A nuclear rotor with a frozen quasiparticle at spin 13/2: bounds from sums of squares

A rigid core with rotational constants a_k = 4, 1, 4 carries a fixed angular momentum j = (0, 0, 9/2). Its energy is Σ a_k (S_k − j_k)², less the constant 81. On the 14 states of S = 13/2, with [S_x, S_y] = iS_z,
H = 4 S_x² + S_y² + 4 S_z² − 36 S_z.
Bound the lowest eigenvalue E.

Bounds are rounded outwards (lower ones down, upper ones up). Gaps come from the printed numbers, unless stated otherwise.

A coherent state along the unit vector n has ⟨S_x²⟩ = 39 n_x² + 3.25, so ⟨H⟩ = 156 n_x² + 39 n_y² + 156 n_z² − 234 n_z + 29.25. At n = (0, 0, 1), E ≤ −48.75. With m the projection on the unrounded best n, the states m = 11/2 and 9/2 lie 18.0 and 39.0 above m = 13/2, and |⟨13/2|H|9/2⟩| ≈ 13.2. Mixing m ≥ 9/2 gives E ≤ −52.824, m ≥ 5/2 gives E ≤ −53.619 and m ≥ −3/2 gives E ≤ −53.705.

Berezin–Lieb. H is an integral over coherent-state projectors, which resolve the identity, of a function found by S_x → 7.5 n_x and S_x² → 7.5·8 n_x² − 3.75. So E is at least that function's minimum on the sphere. The function is 240 n_x² + 60 n_y² + 240 n_z² − 270 n_z − 33.75. Adding −60 (n² − 1) and completing squares, E ≥ −33.75 + 60 − 135²/180 ≥ −75.00.

Real squares. Adding −1 times the Casimir S_x² + S_y² + S_z² = 48.75 gives H − 48.75 = 3 S_x² + 3 S_z² − 36 S_z. Completing each square, E ≥ 48.75 − 18²/3 ≥ −59.25. Equality would need the sharp values S_x = 0 and S_z = 6, against ΔS_x ΔS_y ≥ |⟨S_z⟩|/2 = 3.

Complex squares are positive too, and bring in the commutators:
A = 3.11 S_x + 0.58 iS_y, A†A = 9.6721 S_x² + 0.3364 S_y² − 1.8038 S_z,
B = 3.11 S_z − 17.71, B†B = 9.6721 S_z² − 110.1562 S_z + 313.6441.
With −0.89 times the Casimir,
H − 43.3875 = 3.11 S_x² + 0.11 S_y² + 3.11 S_z² − 36 S_z = A†A/3.11 + B†B/3.11 + r S_y² − 17.71²/3.11,
where r = 0.11 − 0.58²/3.11 ≈ 0.0018 > 0. So E ≥ 43.3875 − 17.71²/3.11 ≥ −57.47.

Diagonalization gives E ≤ −53.70512, which is about 4.96 below the best coherent state's −48.750. Gaps are shares of that 4.96. The ground state's unrounded moments give ⟨A†A/3.11⟩ ≈ 1.0, ⟨B†B/3.11⟩ ≈ 2.7 and ⟨r S_y²⟩ ≈ 0.015. The best sums of squares of polynomials of degree d in the spin give these bounds, beside the (uncertified) moments of their dual solutions. Each row has its own certificate, which isn't printed, so d = 1 can beat the rounded squares above.
d | operators | E ≥ | gap | ⟨S_x²⟩ | ⟨S_y²⟩ | ⟨S_z²⟩ | ⟨S_z⟩ | time
1 | 4 | −57.43264 | 75% | 0.52 | 15.64 | 32.59 | 5.71 | 20 ms
2 | 9 | −53.70858 | 0.070% | 1.19 | 8.44 | 39.11 | 6.20 | 60 ms
3 | 16 | −53.70513 | 0.00020% | 1.19 | 8.43 | 39.13 | 6.21 | 0.2 s
exact | – | −53.70513 | – | 1.19 | 8.43 | 39.13 | 6.21 | –

For other spins, with the linear terms multiplied by S/6.5, the energy, that scale and each method's gap are below. The row S = 13/2 uses the figures above, and the others unrounded ones.
S | E ≤ | scale | Berezin–Lieb | real squares | d = 1 | d = 2
3 | −7.92 | 1.58 | 792% | 195% | 127% | 0.010%
13/2 | −53.70 | 4.96 | 429% | 112% | 75% | 0.070%
13 | −240.29 | 12.0 | 306% | 81% | 59% | 0.20%
26 | −1007.18 | 25.3 | 270% | 74% | 61% | 0.61%